Raising a lower bound with batches of operators: 8 electrons in 6 orbitals of dimethyl peroxide with its O2–O3 bond stretched to 2.45 Å

Dimethyl peroxide (C₂H₆O₂, SMILES COOC, with its heavy atoms numbered from the left), with its O2–O3 bond stretched from 1.42 to 2.45 Å. Bond lengths in Å: C1–O2 1.40. We keep 8 electrons in 6 delocalized RHF/6-31G orbitals, named by their main parts, and freeze the other 26. Filled in the mean field: 1 = σ(C1–O2) + sp(O2), 2 = σ(C1–O2) − sp(O2), 3 = p(O2), 4 = σ(O2–O3). Empty: 5 = σ*(O2–O3), 6 = σ*(C1–O2).

Let a_p and b_p remove an up and a down electron from orbital p, and E_pq = a_p†a_q + b_p†b_q. Then H = Σ h_pq E_pq + ½ Σ (pq|rs) (E_pq E_rs − δ_qr E_ps) is defined by these rounded integrals, with h_pq = h_qp and (pq|rs) = (qp|rs) = (rs|pq). Any others are set to zero. That can drop small repulsion integrals. With that and the rounding, this H is only a model of the active space. Energies are in millihartree.
h11 = −5465, h22 = −4648, h33 = −4785, h44 = −3417, h55 = −3396, h66 = −3436, h12 = 132, h13 = 3, h14 = 60, h15 = −144, h16 = 653, h24 = −135, h25 = 103, h26 = 664, h34 = 15, h35 = −7, h36 = 5, h45 = −1237, h46 = −71, h56 = −45
(11|11) = 771, (11|22) = 674, (11|33) = 733, (11|44) = 460, (11|55) = 478, (11|66) = 620, (22|22) = 697, (22|33) = 655, (22|44) = 426, (22|55) = 440, (22|66) = 572, (33|33) = 788, (33|44) = 450, (33|55) = 467, (33|66) = 549, (44|44) = 474, (44|55) = 489, (44|66) = 361, (55|55) = 519, (55|66) = 378, (66|66) = 647
(12|12) = 133, (13|13) = 140, (14|14) = 67, (15|15) = 68, (16|16) = 98, (23|23) = 42, (24|24) = 25, (25|25) = 23, (26|26) = 125, (34|34) = 18, (35|35) = 20, (36|36) = 25, (45|45) = 242, (46|46) = 12, (56|56) = 17
(11|12) = 19, (11|14) = −16, (11|15) = 20, (11|16) = −138, (11|24) = 29, (11|25) = −16, (11|26) = −101, (11|45) = 238, (11|46) = 13, (22|12) = −48, (22|14) = −17, (22|15) = 17, (22|16) = −58, (22|24) = 31, (22|25) = −21, (22|26) = −102, (22|45) = 201, (22|46) = 9, (22|56) = 4, (33|12) = −49, (33|14) = −16, (33|15) = 25, (33|16) = −130, (33|24) = 30, (33|25) = −17, (33|26) = −126, (33|34) = −4, (33|45) = 227, (33|46) = 13, (33|56) = 7, (44|12) = −31, (44|14) = 9, (44|15) = 16, (44|16) = −61, (44|26) = −66, (44|56) = 14, (55|12) = −30, (55|14) = 15, (55|15) = 26, (55|16) = −68, (55|24) = −5, (55|26) = −70, (55|56) = 14, (66|12) = 86, (66|14) = −13, (66|15) = 4, (66|16) = −55, (66|24) = 18, (66|25) = −19, (66|26) = 13, (66|45) = 163, (66|46) = 9, (66|56) = −11
(12|14) = 7, (12|15) = −5, (12|16) = −17, (12|24) = −8, (12|26) = 70, (12|45) = −18, (12|56) = −14, (13|23) = −36, (13|34) = −5, (13|35) = 9, (13|36) = −37, (14|15) = 64, (14|16) = 6, (14|24) = −21, (14|25) = −17, (14|45) = −19, (14|46) = −16, (14|56) = −20, (15|16) = −4, (15|24) = −17, (15|25) = −20, (15|26) = −16, (15|45) = 8, (15|46) = −16, (15|56) = −19, (16|24) = −7, (16|25) = −5, (16|26) = 68, (16|45) = −57, (16|46) = −6, (16|56) = −6, (23|34) = 4, (23|36) = −6, (24|25) = 18, (24|26) = −8, (24|45) = 30, (24|56) = −4, (25|45) = −15, (25|46) = −4, (26|45) = −52, (26|56) = −13, (34|35) = 18, (45|46) = 14, (45|56) = −6, (46|56) = 11

E₀ is the lowest energy of this finite-basis H for 8 electrons with total spin 0. ⟨H⟩ is linear in the moments γ_pq = ⟨E_pq⟩ and Γ(pq|rs) = ⟨E_pq E_rs⟩ − δ_qr γ_ps, the spin-free one- and two-electron reduced density matrices (RDMs). As H is real, we can take the state to be real, with γ_pq = γ_qp and Γ(pq|rs) = Γ(rs|pq) = Γ(qp|sr). Minimizing ⟨H⟩ over all values of the moments that meet a chosen set of necessary conditions is a semidefinite program, and gives a lower bound (the variational 2-RDM method, or bootstrap).

Our operators are the excitations E_pq, the triplet excitations M_pq = √6 b_p†a_q, the singlet pairs S_pq = b_q a_p + b_p a_q, the triplet pairs T_pq = √6 a_q a_p, the hole pairs S† and T†, and c_p = √2 a_p and c†. The square roots only clear fractions. Averaging a state over all directions of its spin leaves γ and Γ unchanged, so we always do so, for trial states too. Then γ and Γ determine the averages of our operators' products, through ⟨a_p†a_q⟩ = γ_pq/2, ⟨a_p†b_r†b_s a_q⟩ = [2Γ(pq|rs) + Γ(ps|rq)]/6 and ⟨a_p†a_r†a_s a_q⟩ = [Γ(pq|rs) − Γ(ps|rq)]/6, and the same with a and b exchanged.

The N-representability conditions that we impose are:
- Sum rules, two for the number of electrons and one for the total spin: Σ γ_pp = 8, Σ_r Γ(pq|rr) = 7γ_pq and Σ_r Γ(pr|rq) = −2γ_pq.
- The square O†O has ⟨O†O⟩ ≥ 0 for every real combination O of the operators in a chosen basis, so that their moment matrix ⟨A†B⟩ is positive semidefinite. It has a block for each type of operator, and the constant 1 counts as type E. Complete blocks give the P (S, T), Q (S†, T†) and G (E, M) conditions.

For a cubic operator O, the three-body terms cancel in the anticommutator {O†, O} = O†O + OO†, which we take as its square. So ⟨{O†, O}⟩ ≥ 0 is one more condition on the same moments (Erdahl). Cubic operators in the basis get blocks of their own, with entries ⟨{A†, B}⟩. The blocks Ec and Ma hold the products E_pq c_r (spin 1/2) and M_pq a_r (spin 3/2), and if complete they give the T2 condition. Sc and Ta hold S_pq c_r (spin 1/2) and T_pq a_r (spin 3/2), and give T1. Not all are independent, as S_pq c_r + S_qr c_p + S_rp c_q = 0.

This H is small enough to diagonalize, so we do that first. To make a trial state, we take the main kets of the exact lowest state, and optimize and round their amplitudes. This trial state, which we don't normalize, gives an upper bound. In its kets, pq creates the singlet pair a_p†b_q† + a_q†b_p†, and pp creates a_p†b_p†.
ψ = 1000|11 22 33 44⟩ − 561|11 22 33 55⟩ − 80|11 33 44 66⟩ + 47|11 33 55 66⟩ + 36|11 22 35 44⟩ + 36|12 33 44 66⟩ − 33|22 33 44 66⟩ − 22|12 33 55 66⟩ − 22|14 22 33 56⟩ + 20|22 33 55 66⟩ − 19|11 22 33 56⟩ − 16|11 24 33 55⟩ − 14|11 22 44 66⟩ − 14|11 24 33 56⟩ − 13|22 33 44 55⟩ + 11|11 26 33 44⟩ + 11|14 22 33 55⟩ − 10|11 25 33 44⟩ − 9|11 22 44 55⟩ − 8|11 22 36 44⟩ + 8|11 22 55 66⟩ − 8|11 26 33 55⟩ − 8|11 33 44 55⟩ + 7|11 26 33 45⟩ − 6|11 22 34 55⟩ + 6|11 22 36 55⟩ + 5|11 22 33 45⟩ + 5|11 25 33 66⟩ − 5|12 33 44 55⟩ + 5|15 22 33 44⟩ − 4|11 33 46 55⟩ − 4|12 33 44 56⟩ + 4|15 26 33 44⟩ + 4|16 22 33 44⟩ − 4|16 22 33 55⟩ + 3|11 33 44 56⟩ − 3|11 35 44 66⟩ − 3|14 22 33 66⟩ − 2|11 33 45 66⟩ + 2|12 33 46 55⟩ − 2|14 33 55 66⟩ + 2|15 22 33 66⟩ − 2|15 33 44 66⟩ + 2|22 33 44 56⟩ + 2|33 44 55 66⟩ + |12 35 44 66⟩ − |22 33 45 66⟩ − |22 35 44 66⟩ + |24 33 55 66⟩
Its energy is U ≈ −21321.999, and its correlation energy, counted from its first ket, is 164. The orbitals hold 1.99, 1.98, 2.00, 1.52, 0.48 and 0.02 electrons, each rounded separately. By the gap we mean U minus the lower bound, and by a gain or loss a rise or fall of the lower bound. We also use E₀ to judge our progress and decide when to stop.

We start with every linear and quadratic operator in the basis. The bound is then −21325.28.

For a large molecule, one solve for each operator is too slow, so here we add batches of up to 6. A candidate is an operator or small group that would give its block a negative eigenvalue at the minimizer, and its square is that of the lowest eigenvector. In each round we shortlist up to 80 candidates, by cheap estimates that use ψ. Choices are made before rounding, and ties or very near ties are broken arbitrarily. Gains, losses and computed bounds follow from the rounded gaps, so a very small gain or loss shows as zero. Moments, matrix entries, weights and other diagnostics are each rounded from unrounded values, so they can disagree in the last digits, or show as zero when small. Numbers are computed in floating point unless they are called proved. Proved bounds are rounded outwards, and the windows between them come from the printed numbers, as do percentages. By the minimizer we mean the optimal moments, taken near their analytic centre if they aren't unique.

If a square averages to −v at the minimizer, forcing it up to zero should raise the bound by about kv²/2, where k is its stiffness. A new operator often gains more than that, since it allows other squares too. One extra solve gives the stiffness of every square: 1/k = gᵀ(∇²Φ)⁻¹g, where g is the gradient of that average with respect to the independent moments, and Φ = −μ Σ log det is the interior-point solver's barrier, summed over the blocks and scalar inequalities, at the central path's point with μ = gap/200.

Candidates can overlap, if they push the minimizer the same way. With C_ij = g_iᵀ(∇²Φ)⁻¹g_j, the overlap of two is C_ij/√(C_ii C_jj), and a batch's joint estimate is the maximum of w·v − wᵀCw/2 over weights w ≥ 0. We fill batches in several ways: by violation per operator, by estimate per operator, by whatever adds most to the joint estimate per operator, and by estimate within each of the two most promising blocks, if that gives a full batch that is new. To offset the factors √6, we divide the violations in blocks Ma and Ta by 1.5 before comparing them. We then solve again for each batch and keep the best. The gains of single candidates and pairs are shown only for comparison, and the pairs are mostly those with the lowest and highest overlaps.

The dual solution is a certificate: it writes ⟨H⟩ as the bound plus nonnegative terms, such as weighted squares. A term's slack is its value in ψ, so the slacks add up to the gap and show where the bound, or ψ, falls short. In a tight certificate, an operator's square can therefore have a large weight only if the operator nearly annihilates ψ. A certificate's split into squares isn't unique, so squares that we quote in different places can come from different splits.

Round 1. The gap is 3.28.
Slack in each block or other part of the certificate, leaving out any that rounds to zero: E 1.59, M 0.57, S 0.08, S† 0.79, T† 0.25.
Terms with most slack, taking at most one from each block: the square of E56 + 0.93 E14 − 0.91 E12 + 0.71 + … with weight 29 has 0.5; the square of M26 − 0.99 M66 + 0.86 M16 − 0.67 M22 + … with weight 51 has 0.40; the square of S11† − 0.97 S14† + 0.73 S33† − 0.63 S12† + … with weight 61 has 0.31.
The candidates in any of the batches:
add | lowest eigenvector of the enlarged matrix | eigenvalue −v | eigenvector's square in ψ | k | kv²/2 | gain
M45a6, M54a6, M61a6, M62a6 | 0.8 M62a6 + 0.5 M61a6 + 0.3 M54a6 − 0.1 M45a6 | −0.0085 | 0.0051 | 9100 | 0.33 | 0.33
S55c1, S55c2, S56c4 | S56c4 − 0.06 S55c2 − 0.06 S55c1 | −0.0047 | 0.0080 | 3600 | 0.04 | 0.05
S56c1, S56c2, S66c4 | 0.8 S56c2 + 0.6 S56c1 − 0.08 S66c4 | −0.0072 | 0.0091 | 4700 | 0.12 | 0.14
Some pairs of them:
one | other | overlap | gain from both
M45a6, M54a6, M61a6, M62a6 | S55c1, S55c2, S56c4 | 0.39 | 0.33
M45a6, M54a6, M61a6, M62a6 | S56c1, S56c2, S66c4 | 0.45 | 0.34
S55c1, S55c2, S56c4 | S56c1, S56c2, S66c4 | 0.81 | 0.23
The batches:
filled by | candidates | sum of estimates | joint estimate | gain
most violated | S56c1, S56c2, S66c4; S55c1, S55c2, S56c4 | 0.16 | 0.12 | 0.23
highest estimates | M45a6, M54a6, M61a6, M62a6 | 0.33 | 0.33 | 0.33
best joint estimate | M45a6, M54a6, M61a6, M62a6 | 0.33 | 0.33 | 0.33
We keep M45a6, M54a6, M61a6 and M62a6. To see why M54a6 and M45a6 go together, note that (M54a6)†|11 22 33 55⟩ = −(M45a6)†|11 22 33 44⟩. These kets have amplitudes −561 and 1000 in ψ, so they cancel in the adjoint of M54a6 − 0.56 M45a6. Its square averages to 0.025 in ψ, against 1.5 for M54a6 alone. The new certificate has M45a6 in the square of M62a6 + 0.75 M61a6 + 0.31 M54a6 − 0.13 M45a6, with weight 40.

Round 2. The gap is 2.948.
The candidates in any of the batches:
add | eigenvector | −v | in ψ | k | kv²/2 | gain
M12a6, M21a6, M22a6, M42a5 | 0.8 M22a6 + 0.5 M21a6 + 0.4 M12a6 − 0.1 M61a6 + … | −0.0040 | 0.0034 | 8600 | 0.069 | 0.097
M23a6 | 0.8 M62a6 + 0.6 M61a6 + 0.2 M54a6 − 0.1 M23a6 + … | −0.0016 | 0.0039 | 32000 | 0.041 | 0.081
M25a6 | 0.7 M62a6 + 0.6 M61a6 + 0.3 M54a6 + 0.016 M25a6 + … | −0.0011 | 0.0040 | 61000 | 0.037 | 0.059
M41a6, M42a6, M44a6 | 0.6 M42a6 + 0.5 M41a6 − 0.5 M44a6 − 0.2 M54a6 + … | −0.0050 | 0.0021 | 2400 | 0.030 | 0.044
M42a4 | 0.7 M62a6 + 0.5 M61a6 + 0.3 M42a4 + 0.3 M54a6 + … | −0.0012 | 0.0044 | 29000 | 0.021 | 0.049
M61a5 | 0.7 M62a6 + 0.7 M61a6 + 0.2 M54a6 − 0.03 M61a5 + … | −0.0010 | 0.0041 | 92000 | 0.046 | 0.062
M62a3 | 0.8 M62a6 + 0.5 M61a6 + 0.2 M54a6 + 0.012 M62a3 + … | −0.00081 | 0.0045 | 68000 | 0.022 | 0.042
M62a5 | 0.8 M62a6 + 0.5 M61a6 + 0.2 M54a6 − 0.04 M62a5 + … | −0.0019 | 0.0036 | 50000 | 0.090 | 0.118
M64a6 | 0.7 M62a6 + 0.6 M61a6 − 0.4 M64a6 + 0.2 M54a6 + … | −0.0016 | 0.0039 | 12000 | 0.015 | 0.032
M65a6 | 0.7 M62a6 + 0.5 M61a6 + 0.5 M65a6 + 0.2 M54a6 + … | −0.0019 | 0.0028 | 8100 | 0.015 | 0.033
Some pairs of them:
one | other | overlap | gain from both
M12a6, M21a6, M22a6, M42a5 | M64a6 | −0.09 | 0.213
M23a6 | M62a3 | 0.77 | 0.083
M61a5 | M62a5 | 0.79 | 0.157
M62a3 | M65a6 | 0.04 | 0.076
The batches:
filled by | candidates | sum of estimates | joint estimate | gain
most violated | M62a5; M65a6; M41a6, M42a6, M44a6; M64a6 | 0.150 | 0.12 | 0.176
highest estimates | M62a5; M61a5; M23a6; M25a6; M62a3; M42a4 | 0.257 | 0.13 | 0.370
best joint estimate | M62a5; M23a6; M12a6, M21a6, M22a6, M42a5 | 0.200 | 0.21 | 0.388
We keep M12a6, M21a6, M22a6, M23a6, M42a5 and M62a5.

Round 3. The gap is 2.560.
The candidates in any of the batches:
add | eigenvector | −v | in ψ | k | kv²/2 | gain
M41a6, M42a6 | 0.6 M42a6 + 0.5 M41a6 + 0.4 M22a6 + 0.3 M21a6 + … | −0.0045 | 0.0020 | 3700 | 0.037 | 0.047
M42a4 | 0.7 M62a6 + 0.5 M61a6 + 0.3 M42a4 + 0.2 M54a6 + … | −0.0014 | 0.0026 | 19000 | 0.019 | 0.057
M44a5, M55a6 | 0.7 M22a6 + 0.5 M21a6 + 0.4 M12a6 + 0.3 M55a6 + … | −0.0016 | 0.0030 | 13000 | 0.017 | 0.037
M51a6, M52a6 | 0.7 M52a6 + 0.3 M51a6 + 0.3 M22a6 − 0.3 M62a6 + … | −0.0023 | 0.0024 | 2600 | 0.007 | 0.012
M51a6, M52a6, M65a6 | 0.7 M52a6 + 0.6 M65a6 + 0.4 M51a6 + 0.1 M22a6 + … | −0.0061 | 0.0020 | 470 | 0.009 | 0.025
M61a5 | 0.7 M62a6 + 0.6 M61a6 − 0.2 M22a6 − 0.03 M61a5 + … | −0.00084 | 0.0022 | 170000 | 0.060 | 0.081
M64a6 | 0.6 M64a6 + 0.5 M22a6 + 0.4 M21a6 + 0.3 M62a6 + … | −0.0016 | 0.0035 | 6000 | 0.008 | 0.017
Some pairs of them:
one | other | overlap | gain from both
M41a6, M42a6 | M51a6, M52a6 | −0.37 | 0.078
M41a6, M42a6 | M64a6 | 0.29 | 0.064
M42a4 | M64a6 | 0.45 | 0.066
M44a5, M55a6 | M51a6, M52a6 | 0.30 | 0.044
The batches:
filled by | candidates | sum of estimates | joint estimate | gain
most violated | M41a6, M42a6; M51a6, M52a6, M65a6; M64a6 | 0.054 | 0.055 | 0.105
highest estimates | M61a5; M41a6, M42a6; M42a4; M44a5, M55a6 | 0.133 | 0.11 | 0.206
best joint estimate | M61a5; M41a6, M42a6; M51a6, M52a6; M42a4 | 0.123 | 0.13 | 0.210
We keep M41a6, M42a4, M42a6, M51a6, M52a6 and M61a5.

Round 4. The gap is 2.350.
Terms with most slack: the square of E45 − 0.79 E44 − 0.78 E55 + 1.51 + … with weight 137 has 0.43; the square of M62a6 + 0.86 M61a6 − 0.52 M22a6 − 0.42 M21a6 + … with weight 52 has 0.27.
The candidates in any of the batches:
add | eigenvector | −v | in ψ | k | kv²/2 | gain
M11a2 | 0.6 M11a2 − 0.5 M52a6 − 0.4 M42a4 − 0.3 M51a6 + … | −0.0013 | 0.0015 | 14000 | 0.012 | 0.020
M14a6 | 0.5 M41a6 + 0.5 M42a6 + 0.4 M12a6 + 0.03 M14a6 + … | −0.00083 | 0.0020 | 25000 | 0.009 | 0.025
M32a3 | 0.6 M62a6 + 0.6 M61a6 − 0.3 M42a6 + 0.1 M32a3 + … | −0.00032 | 0.0021 | 46000 | 0.002 | 0.012
M41a5 | 0.6 M42a6 − 0.5 M22a6 + 0.4 M41a6 − 0.03 M41a5 + … | −0.0011 | 0.0022 | 12000 | 0.007 | 0.020
M51a4 | 0.6 M42a6 + 0.5 M41a6 − 0.5 M22a6 − 0.016 M51a4 + … | −0.0011 | 0.0022 | 12000 | 0.007 | 0.018
M52a3 | 0.9 M52a6 + 0.4 M51a6 − 0.2 M42a6 + 0.013 M52a3 + … | −0.00070 | 0.0022 | 27000 | 0.007 | 0.010
M61a2 | 0.6 M42a6 + 0.5 M21a6 + 0.5 M41a6 − 0.04 M61a2 + … | −0.0012 | 0.0018 | 19000 | 0.014 | 0.020
M64a6, M65a6 | 0.6 M64a6 − 0.6 M65a6 − 0.3 M42a6 − 0.2 M52a6 + … | −0.0033 | 0.0031 | 1300 | 0.007 | 0.023
M65a6 | 0.5 M62a6 + 0.5 M65a6 + 0.4 M61a6 + 0.3 M52a6 + … | −0.0012 | 0.0016 | 2300 | 0.002 | 0.009
Some pairs of them:
one | other | overlap | gain from both
M14a6 | M61a2 | 0.70 | 0.041
M32a3 | M52a3 | −0.23 | 0.038
M41a5 | M51a4 | 0.99 | 0.030
The batches:
filled by | candidates | sum of estimates | joint estimate | gain
most violated | M64a6, M65a6; M11a2; M61a2; M41a5; M51a4 | 0.047 | 0.037 | 0.105
highest estimates | M61a2; M11a2; M14a6; M41a5; M51a4; M52a3 | 0.056 | 0.038 | 0.125
best joint estimate | M61a2; M11a2; M41a5; M52a3; M32a3; M65a6 | 0.044 | 0.044 | 0.170
We keep M11a2, M32a3, M41a5, M52a3, M61a2 and M65a6. Note that M21a6|11 33 44 66⟩ = −M61a2|11 22 33 44⟩. These kets have amplitudes −80 and 1000 in ψ, so they cancel in M21a6 − 0.08 M61a2. Its square averages to 0.0048 in ψ, against 0.043 for M21a6 alone.

Round 5. The gap is 2.180.
The candidates in any of the batches:
add | eigenvector | −v | in ψ | k | kv²/2 | gain
M11a6 | 0.5 M11a6 − 0.5 M61a6 − 0.5 M62a6 + 0.3 M42a6 + … | −0.00063 | 0.0023 | 50000 | 0.010 | 0.023
M14a5 | 0.6 M14a5 + 0.4 M21a6 + 0.4 M62a6 + 0.3 M61a6 + … | −0.00059 | 0.0020 | 44000 | 0.008 | 0.021
M14a6 | 0.5 M21a6 + 0.5 M42a6 + 0.5 M41a6 + 0.021 M14a6 + … | −0.00044 | 0.0015 | 71000 | 0.007 | 0.026
M21a2 | 0.6 M11a2 − 0.5 M52a6 − 0.4 M51a6 − 0.2 M21a2 + … | −0.00029 | 0.0015 | 85000 | 0.004 | 0.016
M52a4 | 0.7 M21a6 + 0.5 M22a6 − 0.3 M52a6 − 0.1 M52a4 + … | −0.0010 | 0.0019 | 24000 | 0.012 | 0.038
M61a3 | 0.7 M62a6 + 0.7 M61a6 + 0.2 M54a6 + 0.007 M61a3 + … | −0.00026 | 0.0020 | 180000 | 0.006 | 0.021
M64a6 | 0.7 M64a6 − 0.6 M65a6 + 0.2 M12a6 + 0.1 M22a6 + … | −0.0023 | 0.0028 | 2500 | 0.007 | 0.021
S44c6, S45c6, S46c5, S55c6 | 0.7 S45c6 − 0.6 S46c5 − 0.3 S44c6 − 0.2 S55c6 | −0.0029 | 0.0038 | 2100 | 0.009 | 0.011
Some pairs of them:
one | other | overlap | gain from both
M11a6 | M14a6 | 0.35 | 0.040
M11a6 | M61a3 | 0.26 | 0.044
M14a5 | M61a3 | 0.10 | 0.044
M14a6 | M52a4 | −0.12 | 0.069
The batches:
filled by | candidates | sum of estimates | joint estimate | gain
most violated | M64a6; S44c6, S45c6, S46c5, S55c6; M52a4 | 0.028 | 0.025 | 0.075
highest estimates | M52a4; M11a6; M14a5; M14a6; M64a6; M61a3 | 0.050 | 0.040 | 0.180
best joint estimate | M52a4; M11a6; M64a6; M14a6; M61a3; M21a2 | 0.046 | 0.041 | 0.148
We keep M11a6, M14a5, M14a6, M52a4, M61a3 and M64a6.

Round 6. The gap is 2.000.
The candidates in any of the batches:
add | eigenvector | −v | in ψ | k | kv²/2 | gain
M15a6 | 0.8 M64a6 − 0.4 M65a6 − 0.2 M11a2 + 0.024 M15a6 + … | −0.0015 | 0.0024 | 10000 | 0.011 | 0.024
M21a2 | 0.6 M52a6 − 0.5 M11a2 + 0.4 M51a6 + 0.2 M21a2 + … | −0.00024 | 0.0018 | 110000 | 0.003 | 0.011
M24a5 | 0.7 M21a6 + 0.3 M14a5 − 0.3 M24a5 + 0.3 M11a6 + … | −0.00040 | 0.0012 | 87000 | 0.007 | 0.017
M25a6 | 0.6 M64a6 − 0.5 M65a6 + 0.3 M61a6 + 0.03 M25a6 + … | −0.0017 | 0.0020 | 10000 | 0.014 | 0.042
M31a6, M32a6 | 0.5 M31a6 + 0.4 M32a6 − 0.4 M52a6 − 0.3 M65a6 + … | −0.0027 | 0.0035 | 1800 | 0.007 | 0.016
M34a6 | 0.5 M64a6 − 0.4 M62a6 − 0.4 M61a6 + 0.03 M34a6 + … | −0.00076 | 0.0025 | 18000 | 0.005 | 0.028
M41a2 | 0.6 M21a6 − 0.4 M52a6 + 0.3 M22a6 + 0.019 M41a2 + … | −0.00038 | 0.0021 | 80000 | 0.006 | 0.020
M42a3 | 0.5 M42a6 + 0.4 M41a6 + 0.4 M11a2 + 0.03 M42a3 + … | −0.0010 | 0.0013 | 21000 | 0.011 | 0.034
M63a6 | 0.5 M52a6 + 0.4 M65a6 − 0.4 M42a6 − 0.3 M63a6 + … | −0.0010 | 0.0021 | 3000 | 0.002 | 0.007
Some pairs of them:
one | other | overlap | gain from both
M15a6 | M21a2 | −0.05 | 0.036
M15a6 | M25a6 | 0.69 | 0.090
M31a6, M32a6 | M63a6 | 0.72 | 0.017
M41a2 | M42a3 | 0.43 | 0.056
The batches:
filled by | candidates | sum of estimates | joint estimate | gain
most violated | M25a6; M15a6; M31a6, M32a6; M63a6; M42a3 | 0.045 | 0.032 | 0.152
highest estimates | M25a6; M15a6; M42a3; M24a5; M41a2; M34a6 | 0.054 | 0.034 | 0.191
best joint estimate | M25a6; M42a3; M24a5; M31a6, M32a6; M21a2 | 0.042 | 0.040 | 0.128
We keep M15a6, M24a5, M25a6, M34a6, M41a2 and M42a3.

Round 7. The gap is 1.809.
The candidates in any of the batches:
add | eigenvector | −v | in ψ | k | kv²/2 | gain
M24a6 | 0.6 M21a6 + 0.4 M64a6 − 0.3 M11a2 − 0.03 M24a6 + … | −0.00080 | 0.00078 | 87000 | 0.028 | 0.052
M31a6 | 0.5 M31a6 + 0.4 M41a6 − 0.3 M52a6 + 0.3 M42a6 + … | −0.00088 | 0.0028 | 5900 | 0.002 | 0.007
M32a4 | 0.5 M42a4 − 0.4 M42a6 − 0.4 M11a2 − 0.2 M32a4 + … | −0.00084 | 0.0014 | 12000 | 0.004 | 0.014
M32a6 | 0.6 M32a6 − 0.5 M52a6 + 0.4 M42a6 + 0.3 M62a6 + … | −0.0023 | 0.0019 | 2100 | 0.006 | 0.010
M33a4 | 0.9 M64a6 − 0.2 M33a4 − 0.1 M65a6 + 0.1 M22a6 + … | −0.0011 | 0.0016 | 29000 | 0.018 | 0.037
M33a4, M33a5 | 0.6 M64a6 − 0.5 M65a6 + 0.5 M33a5 − 0.4 M33a4 + … | −0.0027 | 0.0010 | 11000 | 0.040 | 0.072
M33a5, M54a5 | 0.6 M64a6 + 0.5 M33a5 − 0.5 M65a6 − 0.4 M54a5 + … | −0.0028 | 0.0014 | 7500 | 0.029 | 0.066
M51a2 | 0.6 M11a6 + 0.4 M21a6 + 0.3 M22a6 + 0.009 M51a2 + … | −0.00017 | 0.0012 | 330000 | 0.005 | 0.010
M54a5 | 0.9 M64a6 − 0.3 M54a5 − 0.2 M11a2 − 0.1 M65a6 + … | −0.0011 | 0.0019 | 23000 | 0.014 | 0.036
M55a6 | 0.5 M21a6 + 0.4 M22a6 + 0.3 M11a6 + 0.2 M55a6 + … | −0.00066 | 0.0012 | 39000 | 0.008 | 0.032
M62a4 | 0.8 M64a6 − 0.4 M21a6 − 0.2 M42a4 + 0.011 M62a4 + … | −0.00041 | 0.0010 | 81000 | 0.007 | 0.017
M63a4 | 0.9 M64a6 − 0.1 M65a6 + 0.1 M22a6 − 0.013 M63a4 + … | −0.00076 | 0.0013 | 47000 | 0.014 | 0.025
Some pairs of them:
one | other | overlap | gain from both
M33a4 | M33a5, M54a5 | 0.77 | 0.094
M33a4 | M54a5 | 0.92 | 0.056
M33a4, M33a5 | M62a4 | −0.23 | 0.115
M51a2 | M63a4 | 0.03 | 0.035
The batches:
filled by | candidates | sum of estimates | joint estimate | gain
most violated | M32a6; M33a5, M54a5; M33a4; M31a6; M32a4 | 0.059 | 0.034 | 0.112
highest estimates | M24a6; M33a4, M33a5; M63a4; M54a5; M55a6 | 0.104 | 0.10 | 0.220
best joint estimate | M24a6; M33a4, M33a5; M63a4; M62a4; M51a2 | 0.094 | 0.11 | 0.262
We keep M24a6, M33a4, M33a5, M51a2, M62a4 and M63a4.

Round 8. The gap is 1.547.
Slack by part: E 0.58, M 0.08, S 0.08, S† 0.36, T† 0.05, Ma 0.40.
Terms with most slack: the square of E45 − 0.8 E44 − 0.79 E55 + 2.15 + … with weight 122 has 0.36; the square of S11† + 0.78 S33† − 0.75 S12† − 0.61 S14† + … with weight 81 has 0.13; the square of M21a6 − 0.59 M52a6 + 0.51 M14a5 + 0.39 M22a6 + … with weight 47 has 0.12.
The candidates in any of the batches:
add | eigenvector | −v | in ψ | k | kv²/2 | gain
M12a5, M21a5, M22a5, M54a5 | 0.6 M22a5 + 0.5 M21a5 + 0.4 M12a5 − 0.3 M54a5 + … | −0.0035 | 0.00095 | 14000 | 0.086 | 0.159
M21a2 | 0.5 M11a2 − 0.4 M21a2 + 0.4 M21a6 + 0.4 M11a6 + … | −0.00058 | 0.00085 | 45000 | 0.008 | 0.017
M32a6 | 0.6 M32a6 + 0.4 M42a6 − 0.3 M22a6 + 0.3 M41a6 + … | −0.0017 | 0.0014 | 2300 | 0.003 | 0.007
M34a5 | 0.7 M64a6 + 0.5 M34a5 − 0.4 M65a6 − 0.2 M33a4 + … | −0.0021 | 0.0011 | 1800 | 0.004 | 0.005
M43a5 | 0.6 M64a6 − 0.5 M65a6 − 0.4 M33a4 − 0.03 M43a5 + … | −0.00047 | 0.00039 | 89000 | 0.010 | 0.024
M53a4 | 0.6 M64a6 − 0.5 M65a6 − 0.4 M33a4 − 0.017 M53a4 + … | −0.00058 | 0.00040 | 80000 | 0.013 | 0.030
S44c6, S45c6, S46c5, S55c6 | 0.7 S45c6 − 0.6 S46c5 − 0.3 S44c6 − 0.2 S55c6 | −0.0026 | 0.0028 | 2800 | 0.009 | 0.011
Some pairs of them:
one | other | overlap | gain from both
M12a5, M21a5, M22a5, M54a5 | M53a4 | 0.29 | 0.194
M34a5 | M43a5 | −0.08 | 0.031
M43a5 | M53a4 | 0.97 | 0.033
M53a4 | S44c6, S45c6, S46c5, S55c6 | −0.08 | 0.041
The batches:
filled by | candidates | sum of estimates | joint estimate | gain
most violated | M34a5; M32a6; S44c6, S45c6, S46c5, S55c6 | 0.016 | 0.018 | 0.022
highest estimates | M12a5, M21a5, M22a5, M54a5; M53a4; M43a5 | 0.109 | 0.085 | 0.200
best joint estimate | M12a5, M21a5, M22a5, M54a5; M21a2; M34a5 | 0.098 | 0.094 | 0.188
We keep M12a5, M21a5, M22a5, M43a5, M53a4 and M54a5.

With 46 operators added, the bound is −21323.346 and the gap is 1.347. We stop here to keep the program small.

To judge what completing one block would gain, we can add up kv²/2 over the negative eigenvectors that it would have at the last minimizer:
block | lowest eigenvalue | Σ kv²/2 | gain
Ec | −0.0084 | 1.4 | 1.236
Ma | −0.0046 | 0.11 | 0.372
Sc | −0.0086 | 0.34 | 0.571
Ta | 0.0006 | 0 | 0.000
Completing every cubic block would leave a gap of 0.107.

The sum-of-squares certificate for the conditions that we chose, rounded to rational numbers and verified in exact arithmetic, proves E₀ ≥ −21323.347. These are some of its main squares:
weight | operator | slack
196 | E16 + 0.29 E26 − 0.25 E45 − 0.77 + … | 0.08
108 | E45 − 0.72 E44 − 0.72 E55 + 2.07 + … | 0.32
79 | M64a6 − 0.36 M11a2 + 0.18 M42a4 − 0.14 M21a5 + … | 0.06
75 | M21a6 + 0.48 M11a6 + 0.44 M14a5 − 0.35 M24a5 + … | 0.08
36 | M11a2 − 0.91 M42a4 − 0.32 M32a3 + 0.31 M54a5 + … | 0.03
21 | M22a5 + 0.89 M21a5 + 0.81 M12a5 − 0.76 M54a5 + … | 0.05
The sum E44 + E55 counts the electrons in σ(O2–O3) and σ*(O2–O3) together, and that number fluctuates much less than its parts: its variance is 0.0047 in ψ, against 0.73 for E44 alone.
Since M21a6 puts an electron into the nearly full σ(C1–O2) − sp(O2), and its adjoint puts an electron into the nearly full σ(C1–O2) + sp(O2), both nearly annihilate ψ, and its square averages to only 0.043 there.
Since M21a5 puts an electron into the nearly full σ(C1–O2) − sp(O2), and its adjoint puts an electron into the nearly full σ(C1–O2) + sp(O2), both nearly annihilate ψ, and its square averages to only 0.021 there.

With the trial state, we have proved −21323.347 ≤ E₀ ≤ −21321.999, a window of 1.348, or 0.82% of ψ's correlation energy. Our earlier diagonalization gave E₀ ≈ −21322.068, so the lower bound is off by 1.279 and the upper by 0.069.